Temple and Schur bounds for Fe₄ as a sulfide-bridged cubane

Site 1 is Fe³⁺ (s = 5/2); sites 2, 3, 4 are Fe²⁺ (s = 2). H = Σ J Sᵢ·Sⱼ over 6 bonds (model values, cm⁻¹):
J = 200 on 1–4
J = 180 on 1–2
J = 150 on 1–3
J = 50 on 2–3, 3–4
J = 40 on 2–4
Bound E(S), the lowest energy of total spin S, and find the ground state's spin.

Bounds are rounded outwards (lower ones down, upper ones up), and the squared elements w and the terms of Schur's sum are rounded up. Errors and differences come from the printed numbers.

With S(…) summing spins, H is H₀ = 40 S₂·S₄ + 50 S(2,4)·S₃ + 180 S₁·S(2,3,4) plus V = −30 S₁·S₃ + 20 S₁·S₄. If S(2,4) and S(2,3,4) have spins a and b, H₀ has Kambe's levels ε = −5 a(a+1) − 65 b(b+1) + 90 S(S+1) − 1177.5. Piece by piece,
  −30 S₁·S₃ ≥ −30×(5/2)×2 = −150
  20 S₁·S₄ ≥ −20×2×(5/2 + 1) = −140
So V ≥ −150 − 140 = −290.

By Weyl, a sector's nth level is at least its nth ε − 290; ρ is this bound for n = 2. Its first Kambe state has ⟨H⟩ = η ≥ E, where each bond of V adds J × projection factors × the dot product of the groups it joins. V's squared elements w to other states follow from 6j symbols, and only nonzero ones are listed. Temple gives E ≥ η − Σw/(ρ − η) if η < ρ. The Schur complement gives E ≥ L if L < ρ and Σ w/(ε − 290 − L) ≤ η − L.

S = 7/2, 18 multiplets: (a, b) = (4, 6) at ε = −2590, (4, 5) at −1810, (3, 5) at −1770, (4, 4) at −1160, …
  η = −2590 − 30×(1/3)×(−35/2) + 20×(1/3)×(−35/2) = −7595/3, between −2531.667 and −2531.666, and ρ = −2100.
  To (4, 5) at −1810: w = (−2×30 − 20)²×455/792 < 3677
  To (3, 5) at −1770: w = 20²×455/264 < 689.4
  Temple: E ≥ −2531.667 − 4366.4/431.666 ≥ −2541.79.
  Schur: L = −2541.43 works, as 3677/441.43 + 689.4/481.43 ≤ 8.33 + 1.432 = 9.762 ≤ 9.763.

S = 5/2, 18 multiplets: (a, b) = (4, 5) at ε = −2440, (3, 5) at −2400, (4, 4) at −1790, (3, 4) at −1750, …
  η = −2440 − 30×(4/15)×(−15) + 20×(11/30)×(−15) = −2430, and ρ = −2690.
  To (3, 5) at −2400: w = 20²×3/4 = 300
  To (4, 4) at −1790: w = (−2×30 − 20)²×7/8 = 5600
  To (3, 4) at −1750: w = 20²×11/8 = 550
  Temple fails, as η ≥ ρ.
  Schur: L = −2691.2 works, as 300/1.2 + 5600/611.2 + 550/651.2 ≤ 250 + 9.163 + 0.845 = 260.008 ≤ 261.2.

S = 3/2, 15 multiplets: (a, b) = (4, 4) at ε = −2240, (3, 4) at −2200, (2, 4) at −2170, (4, 3) at −1720, …
  η = −2240 − 30×(3/20)×(−25/2) + 20×(17/40)×(−25/2) = −2290, and ρ = −2490.
  To (3, 4) at −2200: w = 20²×2475/1792 < 552.5
  To (4, 3) at −1720: w = (−2×30 − 20)²×1485/1792 < 5304
  To (3, 3) at −1680: w = 20²×12375/12544 < 394.7
  Temple fails, as η ≥ ρ.
  Schur: L = −2492.9 works, as 552.5/2.9 + 5304/482.9 + 394.7/522.9 ≤ 190.518 + 10.984 + 0.755 = 202.257 ≤ 202.9.

Diagonalization certifies −2537.5031 ≤ E(7/2) ≤ −2537.5030. Errors from that upper end, relative to η − E ≈ −2531.666 + 2537.503 = 5.837, with Schur and Ritz keeping the lowest Kambe states exactly:
  Weyl: ≥ −2880 (5868%)
  Temple: ≥ −2541.79 (73%)
  1 state: ≥ −2541.43 (67%), ≤ −2531.666 (100%)
  2 states: ≥ −2538.07 (9.7%), ≤ −2536.67 (14%)
  3 states: ≥ −2537.523 (0.34%), ≤ −2537.425 (1.3%)
  5 states: ≥ −2537.5036 (0.010%), ≤ −2537.5010 (0.034%)
With the true second level, about −1819.1, in place of ρ, Temple's formula would give −2531.666 − 4366.4/712.566 ≈ −2537.79, an error of 4.9%.

For other spins Weyl gives E(1/2) ≥ −2280 from (4, 3), E(9/2) ≥ −2070 from (4, 6), E(11/2) ≥ −1080 from (4, 6), and no less for the rest. That leaves S = 5/2 and 7/2 open. With every sector diagonalized, E(7/2) ≤ −2537.503 and any other spin has E ≥ −2441.975, so 7/2 is lowest, by at least 95.528 cm⁻¹.